Umbrella motion of iodoamine

Let x measure the pyramidal distortion at N in iodoamine (SMILES NI), as mass-weighted distance from planarity along a relaxed path, in units of 0.96 √u Å. In cm⁻¹, on the whole line,

H = −18.3 d²/dx² + V, V = −8098x² + 5112x⁴.

V was fitted to CCSD(T)/def2-TZVPP energies for |x| ≤ 1.0 (rms error 60 cm⁻¹); the rounded numbers define H. Bound the lowest even and odd levels, E₀ and E₁, and their difference δ. All claims are about this model, not about experiment.

Bounds, including derived ones and any figure marked "at most", are rounded outwards (lower ones down, upper ones up). Widths, ratios and the percentage come from the printed numbers.

V has minima of −3207.0 at x = ±0.890, with harmonic quantum 1089. A tangent to V as a function of x² is an oscillator that lies under it:

V ≈ −3213.1 + 7.5872x² + 5112(x² − 0.7928)².

Dropping the last term gives E₀ ≥ −3202, from −3213.1 + √(18.3·7.5872). That falls short of the best upper bound below by 99% of the zero-point energy, 532.2. The tangent at x² = 0.798 gives E₁ ≥ −3156, from −3255.3 + 3√(18.3·60.752).

Bazley and Fox keep part of what was dropped: R² ≥ RPR for any projector P. For that take

V = −11502 + 7238x² + 5112(x² − 1.5)².

Its oscillator has states |n⟩ at −11502 + 363.944(2n + 1), and R = x² − 1.5 has ⟨n|R|n⟩ = 0.02514(2n + 1) − 1.5 and ⟨n + 2|R|n⟩ = 0.02514√((n + 1)(n + 2)). The rest of V is 5112R². With P on the first N states of a given parity, only finitely many levels move. For N = 1, R|0⟩ = −1.475|0⟩ + 0.03556|2⟩, so the even block is

[−18.4, −268.1; −268.1, −9675.8],

with lowest eigenvalue at least −9684; the first unmoved even level is −8227. The smaller of the two bounds E₀, and is still below the tangent bound. Upper ends in the table are Ritz values in the same N + 1 states.

N | E₀ | E₁ | δ | width/final δ | time
1 | [−9684, −515] | [−8958, −829] | [−8443, 8855] | 1.0×10⁷ | 7 ms
2 | [−8234, −1193] | [−7512, −1520] | [−6319, 6714] | 7800000 | 10 ms
4 | [−5366, −2271] | [−4663, −2429] | [−2392, 2937] | 3200000 | 9 ms
6 | [−2815, −2653] | [−2686, −2669] | [−33, 146] | 110000 | 9 ms
8 | [−2679.0, −2674.5] | [−2676.3, −2674.6] | [−1.8, 4.4] | 3700 | 10 ms
10 | [−2674.832, −2674.799] | [−2674.828, −2674.796] | [−0.029, 0.036] | 39 | 10 ms
12 | [−2674.80176, −2674.80141] | [−2674.80023, −2674.79971] | [0.00118, 0.00205] | 0.52 | 10 ms
14 | [−2674.8014550, −2674.8014475] | [−2674.799781, −2674.799768] | [0.001666, 0.001687] | 0.013 | 20 ms
16 | [−2674.80144870, −2674.80144848] | [−2674.79977069, −2674.79977033] | [0.00167779, 0.00167837] | 0.00035 | 20 ms
18 | [−2674.80144853, −2674.80144851] | [−2674.79977040, −2674.79977038] | [0.001678110, 0.001678150] | 2.4×10⁻⁵ | 20 ms

The two brackets separate at N = 12. At N = 8 the lower bound on E₀ is off by at most 4.2 and the upper one by at most 0.31. The last row also gives E₂ in [−1664.9093, −1664.9092] and E₃ in [−1664.6750, −1664.6749]. Since E₀ < V(0) = 0, the ground state of iodoamine dips at planarity; the higher eigenvalues of the last row's matrices show that exactly 7 levels lie below the barrier. The splitting is 50.308 to 50.310 MHz. E₃ − E₂ is 140 times δ. The semiclassical estimate 1089·exp(−12.217)/√(eπ) = 0.00184, with the barrier integral at the harmonic level, is 1.10 times δ.

With the same V and other masses, and R chosen afresh for each:

change | kinetic coefficient | N | E₀ | δ | lower end/0.001678110
D for H throughout | 11.5 | 21 | [−2783.04, −2783.03] | [2.4951×10⁻⁵, 2.4953×10⁻⁵] | 0.0149
T for H throughout | 8.92 | 25 | [−2832.79, −2832.78] | [1.6097×10⁻⁶, 1.6098×10⁻⁶] | 0.000959

Gaps and ratios use the printed bounds unless stated. Intermediate decimals and uncertified values are each rounded from full precision. The final bounds are the row N = 18, and the worked block is the row N = 1.